A strict-correlation bound on the ground state of two electrons hopping on 8 sites of a face-centred cubic lattice

A finite lattice model has two spin-½ electrons, at most two per site. With coordinates in units of 1/√2, the sites are A (1,0,0), B (1,1,1), C (3,1,1), D (2,2,1), E (1,2,2), F (0,3,2), G (0,2,3), H (1,3,3). The Coulomb pair energy 36/r is rounded to w = 36, 25, 21, 18, 15, 14, 12 at squared distances r² = 1, 2, 3, 4, 6, 7, 9. A pair on one site has w = 110. A trap 2r² around E gives the rounded site energies v = A 8, B 2, C 6, D 2, E 0, F 2, G 2, H 2. With n_i counting the particles on site i, the Hamiltonian is Ĥ = T + Σ v_i n_i + W, where W is the total repulsion and T hops with amplitude −t = −2 along the bonds AB, BD, BE, CD, DE, EF, EG, EH, FG, FH, GH. E₀ is its lowest eigenvalue.

Bounds are rounded outwards (lower ones down, upper ones up). Gaps come from the printed numbers.

The pair energies are
    A   B   C   D   E   F   G   H
A 110  36  21  21  18  14  14  12
B     110  25  36  36  21  21  18
C         110  36  21  14  14  15
D             110  36  21  18  21
E                 110  36  36  36
F                     110  36  36
G                         110  36
H                             110

Upper bounds. Without hopping, a best configuration (list of occupied sites) is AH, with repulsion 12 and site energy 10, so E₀ ≤ 22. A trial vector from diagonalizing 64 states of least |S_z| gives E₀ ≤ 15.00, with ⟨n⟩ = A 0.13, B 0.25, C 0.29, D 0.31, E 0.08, F 0.25, G 0.35, H 0.33 (rounding makes them total 1.99). Gaps are relative to the 7.00 that hopping gains.

Lower bounds. For any potential u, Ĥ = (T + Σ (v_i + u_i) n_i) + (W − Σ u_i n_i). The first part describes free fermions, and is at least the sum of its lowest filled levels, which are rounded down here. The second is classical, and is at least its minimum over the 36 configurations.
1. Take u = 0. The filled levels sum to −2·5.28 = −10.56. The classical minimum is 12, at AH. So E₀ ≥ 1.44 (gap 194%).
2. Take u = −v, which leaves bare hopping. The filled levels sum to −2·6.61 = −13.22. The classical minimum is 12 + 10 = 22, at AH (tied with BH, CF, CG and DG). So E₀ ≥ 8.78 (gap 89%).
3. Take the mean field of the trial occupations, Σ_{j≠i} w_ij ⟨n_j⟩ + 55⟨n_i⟩, rounded and shifted: u = (0, 15, 8, 18, 23, 16, 17, 17). The filled levels sum to 2·7.54 = 15.08. The classical minimum is 18 − 35 = −17, at DG. So E₀ ≥ −1.92 (gap 242%).
4. Maximize over u, which is Kohn–Sham theory with the strictly correlated functional, and round: u = (0, 8.5, 2, 8.5, 17, 11, 8.5, 8.5). The filled levels sum to 2·5.37 = 10.74. The classical minimum is 18 − 17 = 1, at AE (tied with BH, CF and DG). So E₀ ≥ 11.74 (gap 47%).

Before u is rounded, mixtures of the free ground states and of the classical minima share one density, A 0.20, B 0.32, C 0.17, D 0.31, E 0.20, F 0.17, G 0.31, H 0.32 (uncertified). The determinant of the filled levels is itself a trial state, with energy at most 31.3, which is worse than not hopping at all. The gap of 3.26 has two sources: the trial vector lies 1.49 above step 4's sum of levels and 1.77 above its classical minimum. Eight of the vector's likeliest configurations are
configuration | repulsion W | Σu | W − Σu above its minimum | probability
DG | 18 | 17 | 0 | 0.142
BH | 18 | 17 | 0 | 0.116
CG | 14 | 10.5 | 2.5 | 0.100
CF | 14 | 13 | 0 | 0.086
DH | 21 | 17 | 3 | 0.083
DF | 21 | 19.5 | 0.5 | 0.075
CH | 15 | 10.5 | 3.5 | 0.071
BG | 21 | 17 | 3 | 0.068

Changing the hopping, with u optimized anew and each gap relative to that hopping's gain:
t | E₀ ≥, with u = 0 | E₀ ≥, best u | E₀ ≤ | gap
1 | 7.8 | 17.21 | 19.15 | 68%
2 | 1.4 | 11.74 | 15.00 | 47%
8 | −38.0 | −23.73 | −15.97 | 20%
20 | −117.3 | −101.07 | −88.73 | 11%
80 | −513.6 | −496.25 | −479.98 | 3.2%